Order of two Bloch levels at Γ in an orthorhombic lattice with space group P2₁2₁2₁

A particle in the infinite continuum has H = −∇² + V, with

V = 0.3 C₁ − 0.3 C₂ − 0.3 C₃ + 0.5 C₄
C₁ = cos x sin z
C₂ = sin y cos z
C₃ = sin x cos y
C₄ = sin x sin y sin z

The coordinates are the phases bᵢ·r of the cell's reciprocal basis, so ∇² = ∂x² + 1.5∂y² + 0.5∂z², with energies in units of ħ²b₁²/2m. Reciprocal vectors G = (h, j, l) have integer entries, and |G|² = h² + 1.5j² + 0.5l².

At Bloch vector k = (0, 0, 0), sector A is odd under (x, y, z) → (−x + π, −y, z + π) and (−x, y + π, −z + π). Sector B is even under (−x, y + π, −z + π), and odd under (−x + π, −y, z + π). Bound their lowest levels, E_A and E_B, and Δ = E_B − E_A.

Bounds are rounded outwards (lower ones down, upper ones up). Percentages and bounds on Δ come from the printed numbers.

Term by term V ≥ −(0.3×1 + 0.3×1 + 0.3×1 + 0.5×1) = −1.4, and subdividing the cell proves V ≥ v = −0.718.

Sector A has symmetrized waves of kinetic energy 0.5, 1.5, 1.5, …, of which eleven are needed.

function | kinetic energy t | mean square
f₁ = cos z | 0.5 | 1/2
f₂ = sin x sin z | 1.5 | 1/4
f₃ = sin y | 1.5 | 1/2
f₄ = cos x sin y sin z | 3 | 1/8
f₅ = sin x cos y cos z | 3 | 1/8
f₆ = cos x sin 2z | 3 | 1/4
f₇ = sin y cos 2z | 3.5 | 1/4
f₈ = sin x sin y sin 2z | 4.5 | 1/8
f₉ = cos 2y cos z | 6.5 | 1/4
f₁₀ = sin x sin 2y | 7 | 1/4
f₁₁ = sin x cos 2y sin z | 7.5 | 1/8

C₁f₁ = (1/2) f₆
C₂f₁ = (1/2) f₃ + (1/2) f₇
C₃f₁ = f₅
C₄f₁ = (1/2) f₈
Vf₁ = −0.15 f₃ − 0.3 f₅ + 0.15 f₆ − 0.15 f₇ + 0.25 f₈
C₁f₃ = f₄
C₂f₃ = (1/2) f₁ − (1/2) f₉
C₃f₃ = (1/2) f₁₀
C₄f₃ = (1/2) f₂ − (1/2) f₁₁
Vf₃ = −0.15 f₁ + 0.25 f₂ + 0.3 f₄ + 0.15 f₉ − 0.15 f₁₀ − 0.25 f₁₁

So f₁ has energy θ = 0.5, and squared couplings (after normalization) w₃ = 0.15² = 0.0225, w₅ = 0.3²/4 = 0.0225, w₆ = 0.15²/2 = 0.01125, w₇ = 0.15²/2 = 0.01125 and w₈ = 0.25²/4 = 0.015625. Orthogonal to f₁ and f₃, H ≥ t + v ≥ 1.5 − 0.718 = 0.782. So E = 0.4481 is a lower bound if the Schur complement of H − E on f₁ and f₃ is nonnegative. Each other function lowers that by at most the product of its couplings over t + v − E, which leaves 1/2 × [[a, b], [b, c]], with
a = 0.0519 − 0.03375/1.8339 − 0.01125/2.3339 − 0.015625/3.3339 ≥ 0.02398
c = 1.0519 − 0.03125/0.3339 − 0.0225/1.8339 − 0.01125/5.3339 − 0.01125/5.8339 − 0.015625/6.3339 ≥ 0.93953
b = −0.15
As a > 0 and ac ≥ b², E_A ≥ 0.4481. From above, f₁ + u f₃ has energy (0.5 − 0.3 u + 1.5 u²)/(1 + u²), and u = 0.15 gives E_A ≤ 0.4780.

Sector B starts at t = 0.5, 1, 1.5, …, of which eleven are needed.

function | t | mean square
g₁ = sin z | 0.5 | 1/2
g₂ = cos x | 1 | 1/2
g₃ = sin x sin y | 2.5 | 1/4
g₄ = sin x cos y sin z | 3 | 1/8
g₅ = cos x sin y cos z | 3 | 1/8
g₆ = cos x cos 2z | 3 | 1/4
g₇ = sin y sin 2z | 3.5 | 1/4
g₈ = cos 2x sin z | 4.5 | 1/4
g₉ = sin x sin y cos 2z | 4.5 | 1/8
g₁₀ = sin 2x cos y | 5.5 | 1/4
g₁₁ = sin 2x sin y sin z | 6 | 1/8

C₁g₁ = (1/2) g₂ − (1/2) g₆
C₂g₁ = (1/2) g₇
C₃g₁ = g₄
C₄g₁ = (1/2) g₃ − (1/2) g₉
Vg₁ = 0.15 g₂ + 0.25 g₃ − 0.3 g₄ − 0.15 g₆ − 0.15 g₇ − 0.25 g₉
C₁g₂ = (1/2) g₁ + (1/2) g₈
C₂g₂ = g₅
C₃g₂ = (1/2) g₁₀
C₄g₂ = (1/2) g₁₁
Vg₂ = 0.15 g₁ − 0.3 g₅ + 0.15 g₈ − 0.15 g₁₀ + 0.25 g₁₁

Here θ = 0.5, and w₂ = 0.15² = 0.0225, w₃ = 0.25²/2 = 0.03125, w₄ = 0.3²/4 = 0.0225, w₆ = 0.15²/2 = 0.01125, w₇ = 0.15²/2 = 0.01125 and w₉ = 0.25²/4 = 0.015625. Keeping g₁ and g₂, with E = 0.41 below 1.5 − 0.718:
a = 0.09 − 0.03125/1.372 − 0.03375/1.872 − 0.01125/2.372 − 0.015625/3.372 ≥ 0.0398
c = 0.59 − 0.0225/1.872 − 0.01125/3.372 − 0.01125/4.372 − 0.015625/4.872 ≥ 0.5688
b = 0.15
As a > 0 and ac ≥ b², E_B ≥ 0.41. From above, g₁ + u g₂ has energy (0.5 + 0.3 u + u²)/(1 + u²), and u = −0.28 gives E_B ≤ 0.459.

So far −0.068 ≤ Δ ≤ 0.0109, which leaves the order open. Now let P project on a sector's n functions of least kinetic energy, listed above or not. Ritz's upper bound ignores the rest. Schur's lower bound keeps the couplings to them, but lowers V to −0.718 among them. Aronszajn's lowers W = V + 0.718 ≥ 0 to WP(PWP)⁻¹PW, and also bounds the second level, which Temple's inequality needs.

sector | n | Ritz (upper) | Schur | Aronszajn | Temple | (upper − best lower)/splitting | time
A | 1 | 0.500 | 0.411 | 0.420 | 0.205 | 244% | 4 ms
A | 3 | 0.478 | 0.449 | 0.450 | 0.392 | 85% | 4 ms
A | 8 | 0.4641 | 0.4547 | 0.4548 | 0.4312 | 28% | 5 ms
A | 20 | 0.45676 | 0.45652 | 0.45652 | 0.45507 | 0.73% | 6 ms
A | 44 | 0.4565540 | 0.4565474 | 0.4565475 | 0.4564700 | 0.020% | 10 ms
A | 98 | 0.45654788 | 0.45654787 | 0.45654787 | 0.45654773 | 3.0×10⁻⁵% | 21 ms
B | 1 | 0.50 | 0.19 | 0.22 | −2.68 | 852% | 5 ms
B | 3 | 0.459 | 0.409 | 0.413 | 0.296 | 140% | 4 ms
B | 8 | 0.4316 | 0.4218 | 0.4220 | 0.3820 | 29% | 5 ms
B | 20 | 0.423791 | 0.423691 | 0.423693 | 0.422607 | 0.30% | 6 ms
B | 45 | 0.4237065 | 0.4236998 | 0.4236999 | 0.4235862 | 0.020% | 11 ms
B | 100 | 0.42370028 | 0.42370027 | 0.42370027 | 0.42370012 | 3.0×10⁻⁵% | 23 ms

Hence −0.03284761 ≤ Δ ≤ −0.03284759, and B is lower. Among all the levels at this k (uncertified), E_A is band 3 and E_B is band 2.

First-order perturbation theory gives Δ = 0, missing the splitting. Second order gives 0.5 − 0.0225/1 − 0.03375/2.5 − 0.01125/3 − 0.015625/4 ≈ 0.456344 for A, which is provably too low, by about 0.62% of |Δ|. For B it gives 0.5 − 0.0225/0.5 − 0.03125/2 − 0.03375/2.5 − 0.01125/3 − 0.015625/4 ≈ 0.418219, which is provably too low, by about 17% of |Δ|.

Against E_B ≈ 0.42370, at n = 8 the Ritz value, 0.43153, is 0.00783 too high and the Schur bound, 0.42183, is 0.00187 too low. The omitted part of the state has mean kinetic energy 4.1 and mean potential −0.05 (uncertified), where the bound assumes −0.718. Giving every omitted function the least of their kinetic energies, 3.5, makes the Schur bound 0.41922, which multiplies its error by 2.4. Using the floor −1.4 instead makes the Schur bound 0.41873, which multiplies its error by 2.7.